Smearing bounds for a quantum plasma of two species

Point charges Z fill space on a rigid background of charge density −3/(4πr_s³), with Coulomb forces, in Hartree units. We bound the ground-state energy per particle, ε, at r_s = 0.08, 0.3, 1.5 and 10.

Species | Fixed share | Z | Mass | Statistics
A | 0.1 | 3 | 1 | Fermi, one flavour
B | 0.9 | 4 | 4 | Bose

Bounds are rounded outwards (lower ones down, upper ones up) unless marked ≈, and each species' trial energy is rounded up. Gaps come from the printed numbers.

Following Lieb and Narnhofer, smear each charge over a radius R, with a share Q(y) of it within yR. By Newton's theorem that lowers the repulsion, and with the self-energies Z²α/R added the electrostatic energy is positive. Here α = (1 + ∫₀¹Q²/y² dy)/2. The background costs ZβR²/(2r_s³) more, with β = ∫₀¹y² dQ. The best R = r_s∛(Zα/β) bounds the potential energy by −cZ^(5/3)/r_s, where c = (3/2)∛(α²β).

(a) The density ∝ y²(1 + y³)(1 − y) has Q = (72/17)y⁵ − (60/17)y⁶ + (45/17)y⁸ − (40/17)y⁹, so Q²/y² = (5184/289)y⁸ − (8640/289)y⁹ + (3600/289)y¹⁰ + (6480/289)y¹¹ − (11160/289)y¹² + (4800/289)y¹³ + (2025/289)y¹⁴ − (3600/289)y¹⁵ + (1600/289)y¹⁶. Then 2α = 1 + 576/289 − 864/289 + 3600/3179 + 540/289 − 11160/3757 + 2400/2023 + 135/289 − 225/289 + 1600/4913 = 6071427/4917913, and β = 360/119 − 45/17 + 36/17 − 360/187 = 747/1309. So ∛(α/β) = 1.027 and c ≤ 0.9020.

(b) The density ∝ (1 + 3y²)(1 − y²)/y has Q = y² + y⁴ − y⁶, so Q²/y² = y² + 2y⁴ − y⁶ − 2y⁸ + y¹⁰. Then 2α = 1 + 1/3 + 2/5 − 1/7 − 2/9 + 1/11 = 5056/3465, and β = 1/2 + 2/3 − 3/4 = 5/12. So ∛(α/β) = 1.205 and c ≤ 0.9080.

(c) The density ∝ (1 + y)/y² has Q = (2/3)y + (1/3)y², so Q²/y² = 4/9 + (4/9)y + (1/9)y². Then 2α = 1 + 4/9 + 2/9 + 1/27 = 46/27, and β = 2/9 + 1/6 = 7/18. So ∛(α/β) = 1.299 and c ≤ 0.9839.

The uniform ball has α = β = 3/5 and c = 9/10, the best of these. Here ⟨Z^(5/3)⟩ = 0.1 × 6.2403 + 0.9 × 10.079 = 9.6951, which one radius for all would raise to ∛(⟨Z²⟩²⟨Z⟩) = ∛(15.3² × 3.9) = 9.7010. Ideal Fermi seas bound the kinetic energy by (0.1 × 0.15252)/r_s² ≈ 0.015252/r_s². From above, fermions take the best of a Fermi sea and a polarized determinant of Gaussians on a bcc lattice while bosons take a Bogoliubov state or a bcc crystal of Gaussians. The species are either mixed but independent, or apart in neutral domains, and the table has each one's energy per particle.

r_s | 0.08 | 0.3 | 1.5 | 10
ε ≥, uniform balls of one radius | −106.8 | −28.94 | −5.814 | −0.8730
ε ≥, (a) | −107.0 | −28.99 | −5.824 | −0.8744
ε ≥, (b) | −107.7 | −29.18 | −5.862 | −0.8802
ε ≥, (c) | −116.9 | −31.63 | −6.353 | −0.9538
ε ≥, uniform balls with R ∝ ∛Z | −106.7 | −28.92 | −5.811 | −0.8725
A mixed | 4.7 (sea) | −3.57 (crystal) | −1.192 (crystal) | −0.2148 (crystal)
B mixed | −47.3 (crystal) | −20.53 (crystal) | −5.074 (crystal) | −0.8336 (crystal)
ε ≤, mixed | −42.1 | −18.83 | −4.685 | −0.7717
A apart | 86.8 (sea) | −2.63 (sea) | −2.314 (crystal) | −0.4769 (crystal)
B apart | −47.8 (crystal) | −20.96 (crystal) | −5.201 (crystal) | −0.8556 (crystal)
ε ≤, apart | −34.3 | −19.12 | −4.912 | −0.8177
best gap/(0.9⟨Z^(5/3)⟩/r_s) | 59% | 34% | 15% | 6.3%